Heat-bath dynamics of the paths of a 3-state Markov chain

A doubly infinite sequence of the letters a, b, c is a stationary Markov chain, whose transition matrix is [[3,2,1], [5,0,1], [2,2,2]]/6. At rate 1 each site is redrawn given all the others. Bound the generator's gap Δ in equilibrium.

All bounds are rounded outwards (lower ones down, upper ones up). The percentage width comes from the printed bounds, as does the percentage after “at least”, which is rounded down.

Minus the generator is H = Σhᵢ, with projectors hᵢ = 1 − (conditional average over site i). In each context, with a dot for that site, the odds of a:b:c are
9:10:2 in a·a
3:0:1 in a·b
3:2:2 in a·c
15:0:2 in b·a
5:0:1 in b·b
5:0:2 in b·c
3:5:2 in c·a
1:0:1 in c·b
1:1:2 in c·c
The moves connect all fillings of 2 or more sites, so only constants are invariant.

Path coupling gives Δ ≥ κ if a one-site difference between two copies always heals faster, by κ, than it spreads. The same update rule extends to forbidden configurations, so the copies may pass through those. The difference heals at rate 1, and spreads at the total variation by which it shifts a neighbour's law. When the site beyond is a, b, c, that is:
difference | left | right | worst total
a/b | 10/21, 5/102, 1/2 | 10/21, 1/12, 2/7 | 41/42
a/c | 4/21, 20/119, 3/10 | 9/70, 1/4, 3/14 | 11/20
b/c | 9/28, 5/42, 1/4 | 99/170, 1/3, 13/28 | 2151/2380
So κ = 1 − 41/42 = 1/42.

H² is H plus anticommutators, and only nearby ones can be negative. They obey {hᵢ,hⱼ} ≥ −c(hᵢ + hⱼ), with c the largest canonical correlation below 1 between the two sites, given the rest. The leading cases, one for each nonzero value:
context | joint weights | c²
a··a | [[27,30,6], [30,0,4], [6,10,4]] | 233240x² − 57407x + 720 = 0, x = 0.2329
a··b | [[9,0,3], [10,0,2], [2,0,2]] | 4/63
a··c | [[9,6,6], [10,0,4], [2,2,4]] | 115248x² − 19747x + 432 = 0, x = 0.1456
b··a | [[45,50,10], [0,0,0], [6,10,4]] | 0.01877
b··b | [[15,0,5], [0,0,0], [2,0,2]] | 20²/(20·4·17·7) = 5/119
b··c | [[15,10,10], [0,0,0], [2,2,4]] | 0.03426
c··a | [[9,10,2], [15,0,2], [6,10,4]] | 35700x² − 9677x + 135 = 0, x = 0.2563
c··b | [[3,0,1], [5,0,1], [2,0,2]] | 23/240
c··c | [[3,2,2], [5,0,2], [2,2,4]] | 1960x² − 385x + 9 = 0, x = 0.1693
So c ≤ 0.507: H² ≥ (1 − 2c)H has coefficient −0.014 and fails.

The transfer matrix on a, b, c is [[3,2,1], [5,0,1], [2,2,2]]/6. From (3x + 1)(6x − 1)(x − 1) = 0 its top eigenvalue is 1, with left vector (11, 5, 4) and right (1, 1, 1). So P(aa) = 11/40, P(ab) = 11/60, P(ac) = 11/120, P(ba) = 5/24, P(bc) = 1/24, P(ca) = 1/15, P(cb) = 1/15, P(cc) = 1/15.

Upper bounds. A test function Σₓe^(ikx)uₓ gives Δ ≤ f/S, its Dirichlet form over its variance, per site. Below, [w] is 1 where the string w occurs and 0 elsewhere. For u = [b] at k = π, f sums probability × rate × |change|² over one direction of each move that contributes: a(b→a) 11/60 × 3/7 × 1; a(c→b)a 11/360 × 10/21 × 1; a(c→b)c 11/360 × 2/7 × 1; c(b→a)a 1/18 × 3/10 × 1; c(b→a)c 1/90 × 1/4 × 1; c(c→b)a 1/45 × 1/2 × 1; c(c→b)c 1/45 × 1/4 × 1. S is the Fourier sum of the covariances at all distances. The best few distinct bounds from each length of string, with k the best multiple of π/2 or π/3 for each u:
u | mean | covariance at distance 0, 1, … | k | S | f | Δ ≤
[a] | 11/20 | 99/400, −11/400, 11/600 | π | 99/280 | 0.2042 | 0.578
[b] | 1/4 | 3/16, −1/16, 1/48 | π | 3/8 | 149/1080 | 149/405
[a] − [b] | 3/10 | 71/100, −31/150, 133/1800 | π | 47/35 | 0.538 | 0.401
[b] − [c] | 1/20 | 179/400, −53/1200, 29/900 | π | 5/8 | 0.364 | 0.583
[ab] | 11/60 | 539/3600, −121/3600, 187/10800 | π | 671/2520 | 637/4320 | 0.554
[ba] | 5/24 | 95/576, −25/576, 25/1728 | π | 85/288 | 0.1416 | 0.480
[aba] | 11/72 | 671/5184, −121/5184, 11/576 | π | 0.2225 | 0.1569 | 0.706
[bab] | 5/72 | 335/5184, −25/5184, 25/1728 | π | 305/2592 | 0.1063 | 0.904
Optimizing u on 2, 3, 4, 5, 6 sites (5, 14, 38, 104, 284 parameters, 0.6 s) gives Δ ≤ 0.361, 0.346757, 0.346708, 0.346706, 0.346706 at k = π.

Lower bounds. Let εₘ be the least nonzero level of m consecutive terms with the worst fixed boundary. Terms more than 1 apart commute, so their products are ≥ 0, and ‖h‖ ≤ 1. Squaring the block and adding its translates, as Knabe did, then gives Δ ≥ (mεₘ − 1)/(m − 1). Gosset and Mozgunov's weights j(m + 1 − j) on the terms give (35/32)(ε₅ − 1/7) at m = 5. A semidefinite program also finds a γ for which H² − γH splits into positive m-term pieces and positive distant products, so Δ ≥ γ.
m | largest matrix | εₘ ≥ | that boundary | Knabe | Gosset–Mozgunov | unknowns in the program | γ | seconds
2 | 8 | 0.4937 | c…a | none | none | 17 | 0.106 | 0.06
3 | 22 | 0.4394 | c…a | 0.1591 | 0.193 | 178 | 0.326 | 0.1
4 | 60 | 0.4105 | c…a | 0.214 | 0.250 | 1470 | 0.346690 | 1
5 | 164 | 0.3937 | c…a | 0.242 | 0.274 | – | not run | 0.1

So 0.346690 ≤ Δ ≤ 0.346706, a width of 0.0046% of the upper bound. The level ε₅ exceeds Δ by at least 13%.